Bazley's bounds for two particles in a two-dimensional trap, with dipolar repulsion

Two particles in ℝ² have H = ½(p₁² + p₂² + r₁² + r₂²) + V in oscillator units, with V = 20/r³ at distance r. E is the lowest level with relative angular momentum 1 (as for polarized fermions) and an unexcited centre of mass.

Bounds are rounded outwards (lower ones down, upper ones up). Gaps and other percentages come from the printed numbers.

Write the state as f(r) times the free r exp(−r²/4). On f, H = 3 + K + V, and means ⟨…⟩ have the weight r³ exp(−r²/2). Here Krᵏ = k rᵏ − k(k + 2) rᵏ⁻², so Kr² = −8 + 2r² and Kr⁴ = −24r² + 4r⁴. ⟨Krᵏ⟩ = 0 and ⟨r⟩ = μ = (3/2)√(π/2) ≈ 1.879971 give ⟨r⁻³⟩ = (1/3)μ, ⟨r⁻¹⟩ = (1/3)μ, ⟨r²⟩ = 4, ⟨r³⟩ = 5μ, ⟨r⁴⟩ = 24, ⟨r⁵⟩ = 35μ, ⟨r⁶⟩ = 192, ⟨r⁷⟩ = 315μ, ⟨r⁸⟩ = 1920, ⟨r⁹⟩ = 3465μ and ⟨r¹¹⟩ = 45045μ.

K has eigenfunctions f₀ = 1, f₁ = 1 − (1/4)r² and f₂ = 1 − (1/2)r² + (1/24)r⁴, at 0, 2 and 4, and ⟨f₁²⟩ = ⟨1 − (1/2)r² + (1/16)r⁴⟩ = 1 − 2 + 3/2 = 1/2 and ⟨f₂²⟩ = ⟨1 − r² + (1/3)r⁴ − (1/24)r⁶ + (1/576)r⁸⟩ = 1 − 4 + 8 − 8 + 10/3 = 1/3. If P projects on the first n, Schwarz's inequality gives Bazley's V ≥ P(PV⁻¹P)⁻¹P. K plus this smaller operator is an n × n matrix with all other levels untouched, so its levels are lower bounds. V⁻¹ = r³/20 needs
⟨f₀|r³|f₀⟩ = ⟨r³⟩ = 5μ
⟨f₀|r³|f₁⟩ = ⟨r³ − (1/4)r⁵⟩ = 5μ − (35/4)μ = −(15/4)μ
⟨f₁|r³|f₁⟩ = ⟨r³ − (1/2)r⁵ + (1/16)r⁷⟩ = 5μ − (35/2)μ + (315/16)μ = (115/16)μ
⟨f₀|r³|f₂⟩ = ⟨r³ − (1/2)r⁵ + (1/24)r⁷⟩ = 5μ − (35/2)μ + (105/8)μ = (5/8)μ
⟨f₁|r³|f₂⟩ = ⟨r³ − (3/4)r⁵ + (1/6)r⁷ − (1/96)r⁹⟩ = 5μ − (105/4)μ + (105/2)μ − (1155/32)μ = −(155/32)μ
⟨f₂|r³|f₂⟩ = ⟨r³ − r⁵ + (1/3)r⁷ − (1/24)r⁹ + (1/576)r¹¹⟩ = 5μ − 35μ + 105μ − (1155/8)μ + (5005/64)μ = (565/64)μ.
Normalized, V⁻¹ ≈ [[0.4700, −0.4985, 0.1018], [−0.4985, 1.351, −1.115], [0.1018, −1.115, 2.489]], which is inverted before rounding.
n = 1 gives the level 20/(5μ) ≈ 2.128, but f₁ stays at 2, so only E − 3 ≥ 2.
For n = 2, inverting and adding K gives [[3.49549, 1.28958], [1.28958, 3.21582]], with lowest eigenvalue 3.355655 − √(0.139835² + 1.28958²) ≈ 2.059 < 4, so E − 3 ≥ 2.058.
For n = 3, inverting and adding K gives [[4.4454, 2.3642, 0.8774], [2.3642, 4.4316, 0.9927], [0.8774, 0.9927, 4.8105]], with lowest eigenvalue 2.071 < 6, so E − 3 ≥ 2.071.

From above, ⟨1/r³ − (1/4)/r⟩ = (1/3)μ − (1/12)μ = (1/4)μ and ⟨1/r³ − (1/2)/r + (1/16)r⟩ = (1/3)μ − (1/6)μ + (1/16)μ = (11/48)μ give the Ritz matrix [[12.533, 13.293], [13.293, 19.233]], with lowest eigenvalue 15.883 − √(3.35² + 13.293²) ≈ 2.174. Here are the bounds on E − 3, with gaps relative to V's shift of this level, about 2.09.
n | lower | upper | gap
1 | 2.000 | 12.534 | 504%
2 | 2.058 | 2.175 | 5.6%
4 | 2.077 | 2.096 | 0.91%
8 | 2.0846 | 2.0860 | 0.067%
16 | 2.085467 | 2.085499 | 0.0015%
32 | 2.0854944 | 2.0854956 | 5.7×10⁻⁵%
The last step divides the gap by 0.0015/(5.7×10⁻⁵) ≈ 26, and 19% of the rest is the lower bound's, measured from the middle of the final enclosure. Inner projections and Rayleigh–Ritz on 16 powers of r, odd ones included (0.10 s), give 2.085494614 ≤ E − 3 ≤ 2.085494635. Altogether 5.085494614 ≤ E ≤ 5.085494635.